Josephson array at offset charge 1/2 on the tetragonal lattice: moment bootstrap

On the infinite tetragonal lattice (square layers directly above one another), each site has a phase θ and an integer charge n = −i∂/∂θ. A site has 4 in-plane bonds and 2 interlayer bonds. With ν = n − 1/2 and θ_ij = θ_i − θ_j,
H = ½ Σ ν_i² − ¼ Σ_in-plane cos θ_ij − 0.025 Σ_interlayer cos θ_ij.
Bound the ground-state energy per site, e.

Bounds and proved ranges are rounded outwards (lower ends down, upper ends up). Gaps come from the rounded bounds.

A first lower bound is an uncertainty relation. Let C + iS = ¼ Σ_in-plane exp i(θ − θ_j) + 0.025 Σ_interlayer exp i(θ − θ_j) around a site, so that C² + S² ≤ 1.1025. For A = ν − i(0.6)S, A†A ≥ 0 reads ν² ≥ 0.6C − 0.36S². A site's energy is at least ½ν² − ½C ≥ 0.18C² − 0.2C − 0.19845, so e ≥ −0.255. Using instead ν² ≥ 1/4 and C ≤ 1.05 gives −0.4.

Trial states give the upper bounds −0.0777 from a mean-field product with ⟨n⟩ = 0.50 and |⟨exp iθ⟩| = 0.71; −0.0838 from a product of clusters of 4 sites.

The bootstrap works with the moments of a large periodic lattice's ground state, which stays a ground state when averaged over the space group, complex conjugation, the global phase and (θ, ν) → (−θ, −ν). Let 1 be a neighbour of site 0 across an in-plane bond and 2 be a neighbour across an interlayer bond, with a prime for another such neighbour, and average over the choices. Products are Weyl-ordered. Then
e = ½⟨ν²⟩ − ½⟨cos(θ₀ − θ₁)⟩ − 0.025⟨cos(θ₀ − θ₂)⟩.
Minimizing this under constraints that the ground state obeys gives a lower bound. For any operators O, the matrix ⟨O†O′⟩ is positive (positivity), and ⟨[H, O]⟩ = 0 (stationarity). As no O can lower the energy, the matrix G(O, O′) = ½⟨O†[H, O′] + O′†[H, O]⟩ is positive too (stability). For example,
⟨[H, ν₀ exp i(θ₀ − θ₁)]⟩ = −1/8 − (3/8)⟨cos(θ₁ − θ₁′)⟩ − 0.025⟨cos(θ₁ − θ₂)⟩ − ⟨ν₀ν₁ cos(θ₀ − θ₁)⟩ + ⟨ν₀² cos(θ₀ − θ₁)⟩ + (1/8)⟨cos(2θ₀ − 2θ₁)⟩ + (3/8)⟨cos(2θ₀ − θ₁ − θ₁′)⟩ + 0.025⟨cos(2θ₀ − θ₁ − θ₂)⟩ = 0
⟨[H, ν₀ exp i(θ₀ − θ₂)]⟩ = −0.0125 − ½⟨cos(θ₁ − θ₂)⟩ − 0.0125⟨cos(θ₂ − θ₂′)⟩ − ⟨ν₀ν₂ cos(θ₀ − θ₂)⟩ + ⟨ν₀² cos(θ₀ − θ₂)⟩ + 0.0125⟨cos(2θ₀ − 2θ₂)⟩ + ½⟨cos(2θ₀ − θ₁ − θ₂)⟩ + 0.0125⟨cos(2θ₀ − θ₂ − θ₂′)⟩ = 0
G(ν, ν) = ½⟨cos(θ₀ − θ₁)⟩ + 0.025⟨cos(θ₀ − θ₂)⟩
G(exp(iθ), exp(iθ)) = 1/2
G(ν exp(iθ), ν exp(iθ)) = 1/8 + (3/2)⟨ν²⟩ + ½⟨cos(θ₀ − θ₁)⟩ + 0.025⟨cos(θ₀ − θ₂)⟩
G(exp(iθ), ν exp(iθ)) = 1/4 + ⟨ν²⟩

The first rung is positivity for the operators 1, ν₀, and ν_j and exp ±iθ_0j for the 6 neighbours j of site 0. Later rungs add stationarity and stability, which grow with the moments in use, and these groups of operators (not counting any that the first rung has):
phases (25 operators): exp iθ within two steps
far (78 operators): ν and exp iθ_ij on bonds with an end within one step
two-step (66 operators): exp iθ_ik for two-step paths ijk that contain site 0
doubles (102 operators): exp 2iθ_ij on bonds at site 0, and exp ±i(θ_ji + θ_jk) for paths ijk that contain site 0
kicks (38 operators): exp iθ_i times 1, ν_i, ν_j or exp iθ_ij on the same bonds
currents (24 operators): ν_i exp ±iθ_ij there
integers: ⟨O†N(N − 1)O′⟩ is positive for phase factors O, as N = n₀ or n₀ + n_j is a whole number
Each dual certificate is checked in interval arithmetic. Its residual is controlled by a priori bounds from ⟨ν²⟩ ≤ 1.4, which holds because e is at most the energy of n = 0.

Each row keeps the earlier constraints. Where there was a choice, the first column shows the gap that each candidate would leave, and the best was taken. Gaps to −0.0838 are relative to the best trial state's gain over the state n = 0, which is 1/8 + 0.0838 = 0.2088.
gap if added | added | moments | largest matrix | e ≥ | gap | seconds (other candidates excluded)
– | first rung | 19 | 20 | −0.1992 | 55% | 0.02
phases 55%, far 51%, two-step 42%, doubles 36%, kicks 29%, currents 29%, integers 54%, stationarity 55%, stability 55% | kicks | 62 | 38 | −0.1450 | 29% | 0.03
phases 27%, far 29%, two-step 29%, doubles 29%, currents 29%, integers 28%, stationarity 28%, stability 29% | phases | 97 | 56 | −0.1395 | 27% | 0.06
far 27%, two-step 27%, doubles 27%, currents 27%, integers 25%, stationarity 26%, stability 27% | integers | 166 | 56 | −0.1355 | 25% | 0.09
far 25%, two-step 25%, doubles 25%, currents 18%, stationarity 23%, stability 23% | currents | 170 | 56 | −0.1216 | 18% | 0.1
far 17%, two-step 17%, doubles 18%, stationarity 18%, stability 18% | two-step | 557 | 110 | −0.1189 | 17% | 0.6
far 15%, doubles 16%, stationarity 16%, stability 17% | far | 757 | 188 | −0.1154 | 15% | 2
doubles 14%, stationarity 15%, stability 15% | doubles | 1341 | 290 | −0.1132 | 14% | 9
stationarity 13%, stability 13% | stability | 1853 | 290 | −0.1115 | 13% | 25
– | stationarity | 1853 | 290 | −0.1110 | 13% | 30
The last rung has 113 stationarity equations. Its gap is 18% without currents, 17% without integers, 15% without far, 14% without doubles, 14% without two-step and still 13% without any one of stability, stationarity, kicks or phases.

Some optimal moments of the first and last rungs follow. They are uncertified, and quantities at an optimum use their unrounded values. Extremizing a moment on the last rung, with the energy held below the best trial state's, proves a range for it. A dash marks a first-rung moment that isn't in e, or a range that wasn't calculated.
moment | first rung | last rung | proved range
⟨ν²⟩ | 0.20 | 0.35 | 0.30 to 0.46
⟨cos(θ₀ − θ₁)⟩ | 0.57 | 0.55 | 0.45 to 0.60
⟨cos(θ₀ − θ₂)⟩ | 0.51 | 0.48 | −0.50 to 0.58
⟨ν₀ν₁⟩ | – | −0.056 | –
⟨cos(2θ₀ − 2θ₁)⟩ | – | 0.086 | –
At the last optimum, G(exp(iθ), ν exp(iθ))² ≤ G(exp(iθ), exp(iθ)) G(ν exp(iθ), ν exp(iθ)) reads 0.604² ≤ 0.500 × 0.944. In all, −0.1110 ≤ e ≤ −0.0838. Fitted to the last rung's moments, the operator A ≈ ν₀ − 0.26i Σ_in-plane sin θ_0j − 0.11i Σ_interlayer sin θ_0j + 0.039i Σ_in-plane sin 2θ_0j + 0.033i Σ_interlayer sin 2θ_0j has ⟨A†A⟩ = 0.026 before rounding, against 0.35 for its first term alone, so its square is a nearly tight constraint.

With kicks, phases, integers, currents and two-step added, at other Josephson couplings:
factor | e ≥ | trial state's e | ⟨ν²⟩
1/4 | 0.0766 | 0.0861 | 0.249 to 0.305
1/2 | 0.018 | 0.038 | 0.24 to 0.39
2 | −0.446 | −0.401 | 0.33 to 0.82
4 | −1.210 | −1.146 | 0.51 to 1.23